Band bottom of a rhombohedral array of quantum dots with space group R3̄m

A particle in the infinite continuum has H = −∇²/(4π²) + V. The cell is spanned by two unit vectors 120° apart and a perpendicular one of length 2, with extra translations (2/3, 1/3, 1/3) and (1/3, 2/3, 2/3). With centres in fractional coordinates, V = −8 in balls of radius 0.2 centred at (0, 0, 0.2) and (0, 0, 0.8); and V = 0 elsewhere. Bound its least energy E₀.

Bounds are rounded outwards (lower ones down, upper ones up), and each term in a sum's upper bound is rounded up. Percentage widths come from the printed numbers.

The balls fill f = 6×(4π/3)×0.2³/(2×√3/2) ≈ 0.116083 of the cell. So ⟨V⟩ ≈ −0.9287, its variance is σ² ≈ 6.567, and −8 ≤ E₀ ≤ −0.92. Wave vectors are listed in the reciprocal basis, so exp(2πi G·r) is periodic for integers G = (h, j, l) with j + l − h divisible by 3, and |G|² = (4/3)[h² + hj + j² + 0.1875l²]. The ground state is periodic, and every wave but the constant has kinetic energy t = |G|² ≥ 19/12. Temple's bound fails, since 19/12 − 8 doesn't exceed ⟨V⟩. Capping all those t at 19/12 lowers H to 19/12 + V minus 19/12 times the projector on the constant. So E is a lower bound if 19/12 + V − E is positive, with harmonic mean at least 19/12. At E = −6.64 that mean is 1/(0.116083/(19/12 − 1.36) + 0.883917/(19/12 + 6.64)) ≈ 1.594.

The Fourier coefficients are V(G) = V f F S, where F = 3(sin x − x cos x)/x³ at x = 2π|G| × radius, and S is the mean of exp(−2πi G·r) over the centres. Let w sum |V(G)|² over a set of equivalent G, so that by Parseval the w total σ². Off the constant, H ≥ t − 8, so by the Schur complement any E below −77/12 with Σ w/(t − 8 − E) ≤ ⟨V⟩ − E is a lower bound. Try E = −6.56, with F and w calculated from unrounded values:

G | count | t | x | F | S | w | w/(t − 1.44) ≤
(1, 0, 1) | 6 | 19/12 | 1.58 | 0.771 | 0.309 | 0.2939 | 2.051
(0, 0, 3) | 2 | 2.25 | 1.88 | 0.687 | −0.809 | 0.5327 | 0.658
(0, 1, 2) | 6 | 7/3 | 1.92 | 0.677 | −0.809 | 1.5516 | 1.737
(1, 1, 0) | 6 | 4 | 2.51 | 0.495 | 1 | 1.269 | 0.496
(1, 0, 4) | 6 | 16/3 | 2.90 | 0.375 | 0.309 | 0.0695 | 0.018
(0, 2, 1) | 6 | 67/12 | 2.97 | 0.355 | 0.309 | 0.0622 | 0.016
(1, 1, 3) | 12 | 6.25 | 3.14 | 0.304 | −0.809 | 0.6258 | 0.131
(2, 0, 2) | 6 | 19/3 | 3.16 | 0.298 | −0.809 | 0.301 | 0.062

The remaining 1.86, or 28% of σ², has t ≥ 91/12 and adds at most 0.303. The total, 5.472, is under ⟨V⟩ − E ≥ 5.631, so E₀ ≥ −6.56, which beats −6.64.

In real space, cut out a ball of radius 0.296 around each dot, with a free (Neumann) wall, which can only lower the energy. These don't overlap, and H ≥ 0 between them. At E = −4.63 the radial solution sin(qr)/r has q ≈ 11.534, no node, and u′/u ≈ −15.45 at r = 0.2. The outer solution, with decay rate 13.52 and no slope at the wall, has the lower value −15.53 there. Joined, they make a positive u with Hu ≥ Eu, so E₀ ≥ −4.63, which is better than −6.56.

Now keep all waves below t = Λ, and write [g] for a function's matrix in them. Schur's bound subtracts ([V²] − [V]²)/(Λ − 8 − E) from [V]. Capping the kinetic energy at Λ replaces [V] by [1/(Λ + V − E)]⁻¹ − Λ + E, since a positive g is at least [1/g]⁻¹. Either way, E is a lower bound if t plus that matrix has no eigenvalue below E.

waves | Λ | Ritz (upper) | Schur | capped | width/(⟨V⟩ − E₀) | time
1 | 19/12 | −0.92 | −7.43 | −6.64 | 166% | 3 ms
15 | 4 | −2.50 | −7.31 | −5.34 | 82% | 4 ms
51 | 91/12 | −3.93 | −5.56 | −4.73 | 23% | 7 ms
155 | 16 | −4.33 | −4.57 | −4.51 | 5.2% | 28 ms
391 | 30.25 | −4.363 | −4.447 | −4.432 | 2.0% | 0.2 s
999 | 667/12 | −4.379 | −4.409 | −4.407 | 0.81% | 2.3 s

So −4.407 ≤ E₀ ≤ −4.379. The table's percentages take ⟨V⟩ − E₀ as 3.4503. From 155 waves on, the width falls about as Λ^−1.5. The Ritz state has kinetic energy 2.5, and 86% of its weight in the balls, which fill 12%.

Second-order perturbation theory has Σw/t ≈ 0.186 + 0.237 + 0.665 + 0.317 + 0.013 + 0.011 + 0.100 + 0.048, plus at most 0.246. Its energy, in [−2.76, −2.50], is provably too high.

At other strengths:

V scaled by | ⟨V⟩ | capped, one wave | E₀ from 391 waves
−1 | 0.93 | 0.15 | [0.321, 0.330]
0.25 | −0.23 | −0.85 | [−0.392, −0.387]
1 | −0.93 | −6.64 | [−4.432, −4.363]
4 | −3.71 | −30.61 | [−27.43, −27.07]